Relaxation rate of a birth–death process with saturable gain

A count n = 0, 1, 2, … rises by one at rate b(n) = 0.5n + (n + 1)/(n + 3) (division + saturable gain) and falls by one at rate d(n) = 2n + min(n, 1) (decay + service). Bound the generator's gap Δ, with no cut-off on n.

Bounds are rounded outwards (lower ones down, upper ones up), and the constant B in Hardy's inequality is rounded up. Percentages come from the printed bounds.

For any observable f, the differences f(n+1) − f(n) decay under a tridiagonal matrix whose row n is −d(n), a(n) = b(n) + d(n+1), −b(n+1). Constants drop out, so its lowest level is Δ. A positive trial vector with successive ratios v(n) gives Chen's Barta-type bound Δ ≥ inf κ(n), κ = a(n) − d(n)/v(n−1) − b(n+1)v(n).
With v = 1, κ = (3n² + 21n + 32)/[2(n + 3)(n + 4)] for n ≥ 1, and runs 7/3, 1.4, 43/30, 61/42, 41/28, 53/36, …. Its least value is at n = 1, so Δ ≥ 7/5.
With v = 4/3, κ = (4n³ + 43n² + 161n + 180)/[12(n + 3)(n + 4)] for n ≥ 1, and runs 2, 97/60, 1.96, 193/84, 221/84, 80/27, …. Its least value is at n = 1, so Δ ≥ 97/60.

From π(n+1)/π(n) = b(n)/d(n+1), the equilibrium π runs 0.8772, 0.0975, 0.0195, 0.0045, …, with median 0. Hardy's inequality gives Δ ≥ 1/(4B), where B is the largest product of a tail's probability and the resistance Σ1/(πb) between it and the median. From the unrounded π, the largest is 0.123 × 3.42 for n ≥ 1. So Δ ≥ 1/(4 × 0.421) ≥ 0.593.

To force κ ≥ x, take p(n) = b(n+1)v(n) from the pivots p(n) = a(n) − x − b(n)d(n)/p(n−1):
n | b | d | a | p at x = 1.94, rounded down | at 1.95, up
0 | 1/3 | 0 | 10/3 | 1.393 | 1.384
1 | 1 | 3 | 6 | 1.906 | 1.883
2 | 1.6 | 5 | 8.6 | 2.462 | 2.402
3 | 13/6 | 7 | 67/6 | 3.066 | 2.903
4 | 19/7 | 9 | 96/7 | 3.806 | 3.35
5 | 3.25 | 11 | 16.25 | 4.916 | 3.629
6 | 34/9 | 13 | 169/9 | – | 3.295
7 | 4.3 | 15 | 21.3 | – | −0.2251
As p(5) ≥ (5/4)b(6), continue with v = 5/4. Then κ(6 + j) − 1.94 ≥ (55j³ + 1252j² + 8983j + 19130)/[200(j + 9)(j + 10)] ≥ 0, so Δ ≥ 1.94. The pivot −0.2251 shows that a finite block has a level at or below 1.95, so Δ ≤ 1.95.

The same two tests, with x optimized:
pivots kept | tail v | Δ ≥ | Δ ≤ | width over the best upper bound | seconds
2 | 5/4 | 1.891 | 2.49 | 31% | 0.08
4 | 11/10 | 1.9449 | 2.043 | 5.0% | 0.09
6 | 11/10 | 1.9461 | 1.963 | 0.87% | 0.08
7 | 21/20 | 1.94724 | 1.9530 | 0.30% | 0.09
9 | 21/20 | 1.94726 | 1.94798 | 0.037% | 0.09
11 | 21/20 | 1.94727 | 1.94736 | 0.0046% | 0.09
13 | 21/20 | 1.94727 | 1.94729 | 0.0010% | 0.1

So 1.94727 ≤ Δ ≤ 1.94729, a width of 0.0010% of the upper bound. Hardy reaches 30% of that bound, and v = 4/3 reaches 83%. The test function n has ⟨b⟩/Var n ≈ 0.435/0.219, about 1.02 times that bound (uncertified).